Ground-state energy of soft matter in the plane with the contact repulsion max(0, 1 − r/2.9)^(3/2)

Identical classical particles lie in the plane at mean density 1, with the pair energy v(r) = max(0, 1 − r/2.9)^(3/2). They may coincide. Bound e₀, the infimum of the energy per particle e over all periodic configurations, with any cell and any number of particles in it.

Bounds are rounded outwards (lower ones down, upper ones up). Unless stated otherwise, gaps come from the printed bounds.

Poisson summation gives, for any smooth and rapidly falling radial h,
e = [ĥ(0) − h(0)]/2 + ½ Σ n (v − h)(r) + ½ Σ m ĥ(k),
where n is the mean number of partners at distance r, m ≥ 0 is the Bragg intensity at |k| > 0 (1 for each reciprocal vector of a lattice), and transforms use exp(−2πik·x). The first term is Cohn and Kumar's bound if h ≤ v and ĥ ≥ 0. Numerically v̂(0) = 6.039, and v̂ stays above −10⁻⁵ up to k = 4.

The best trial crystal from a wider scan, and four of its rivals, with each pair on a site costing v(0) = 1. Both v and e use the unrounded r, and e covers all shells, with the tail bounded.
crystal | per site | first three r (n) on other sites | v(r) | e, at most
triangular | 1 | 1.075 (6), 1.861 (6), 2.149 (6) | 0.499, 0.214, 0.132 | 2.55312
honeycomb | 1 | 0.877 (3), 1.52 (6), 1.755 (3) | 0.582, 0.328, 0.248 | 2.5828
square | 1 | 1 (4), 1.414 (4), 2 (4) | 0.530, 0.367, 0.173 | 2.5858
triangular | 2 | 1.52 (12), 2.632 (12), 3.039 (12) | 0.328, 0.0281, 0 | 2.6388
square | 2 | 1.414 (8), 2 (8), 2.828 (8) | 0.367, 0.173, 0.00388 | 2.674

A certificate of degree 3. With x = 0.5πr² and y = πk²/0.5, the transform takes x, x², x³ times e⁻ˣ to 1 − y, 2 − 4y + y², 6 − 18y + 9y² − y³ times 0.5^(−1) e⁻ʸ. So
h = (0.954 − 0.174x + 0.601x² − 0.0474x³) e⁻ˣ has
ĥ = 0.5^(−1) (1.6976 − 1.3768y + 0.1744y² + 0.0474y³) e⁻ʸ.
Interval arithmetic proves h ≤ v and ĥ ≥ 0. It's nearly tight at r = 0.16 (v = 0.9184, h = 0.9106), r = 2.9 (v = 0, h = −1.051×10⁻⁵) and k = 0.58 (ĥ = 0.0034). With ĥ(0) = 3.3952 it gives e₀ ≥ 1.2.

Higher degrees, verified in the same way, with the best of five widths. Gaps are relative to the correlation energy, 0.4664, by which the upper bound undercuts the 3.0195 of uncorrelated particles. The shells (uncertified) are the first with a weight over 0.001 in the relaxed optimum, the cheapest n, m ≥ 0 that obey Poisson's formula to that degree. No configuration need have them.
degree | x/πr² | r (n) | k (m) | lower bound | gap | seconds (for that width)
3 | 0.5 | 0.158 (2.73), 2.9 (2386) | 0.582 (6.85) | 1.25 | 279% | 0.06
7 | 0.5 | 0.754 (1.75), 1.372 (6.73), 2.01 (7.5) | 0.796 (2.11), 1.204 (1.98) | 2.4836 | 15% | 0.07
15 | 0.5 | 1.05 (5.44), 1.412 (0.53), 1.882 (8.41) | 0.764 (0.26), 1.103 (5.93) | 2.5418 | 2.4% | 0.1
27 | 1 | 1.047 (5.38), 1.435 (0.67), 1.872 (7.32) | 0.767 (0.29), 1.105 (5.89) | 2.54539 | 1.7% | 0.2
41 | 0.8 | 1.047 (5.39), 1.445 (0.68), 1.87 (7.13) | 0.768 (0.29), 1.105 (5.9) | 2.54542 | 1.7% | 0.5
So 2.54542 ≤ e₀ ≤ 2.55312.

The gap, from unrounded values, shell by shell in the best trial state:
shell | n or m | share of gap
r = 1.075 | 6 | 0.1%
r = 1.861 | 6 | under 0.1%
r = 2.149 | 6 | 0.2%
k = 1.075 | 6 | 45.9%
k = 1.861 | 6 | 28.0%
k = 2.149 | 6 | 1.3%
Farther shells supply 24.5%.

The last h also proves e₀ ≥ 3.00222ρ − 0.4568 at every density ρ.

The relaxed optimum ignores that particles are indivisible. Its shells, unrounded, give the count X in a random disc of area 6.4 the variance 0.22, but an integer with that mean has at least 0.24. Averaging (X − 6)(X − 7) ≥ 0 gives Yamada's condition Σ n γ(r) ≥ 34.8, where γ is the overlap of two such windows, which ends at r = 2.855. So h + λγ ≤ v adds 17.4λ to the bound. With λ ≈ 0.0047 and a new h of degree 41, 2.54544 ≤ e₀ ≤ 2.55312, which closes 0.26% of the gap. The first shells move to r (n) = 1.049 (5.4), 1.448 (0.68), 1.872 (7.13), 2.073 (2.58).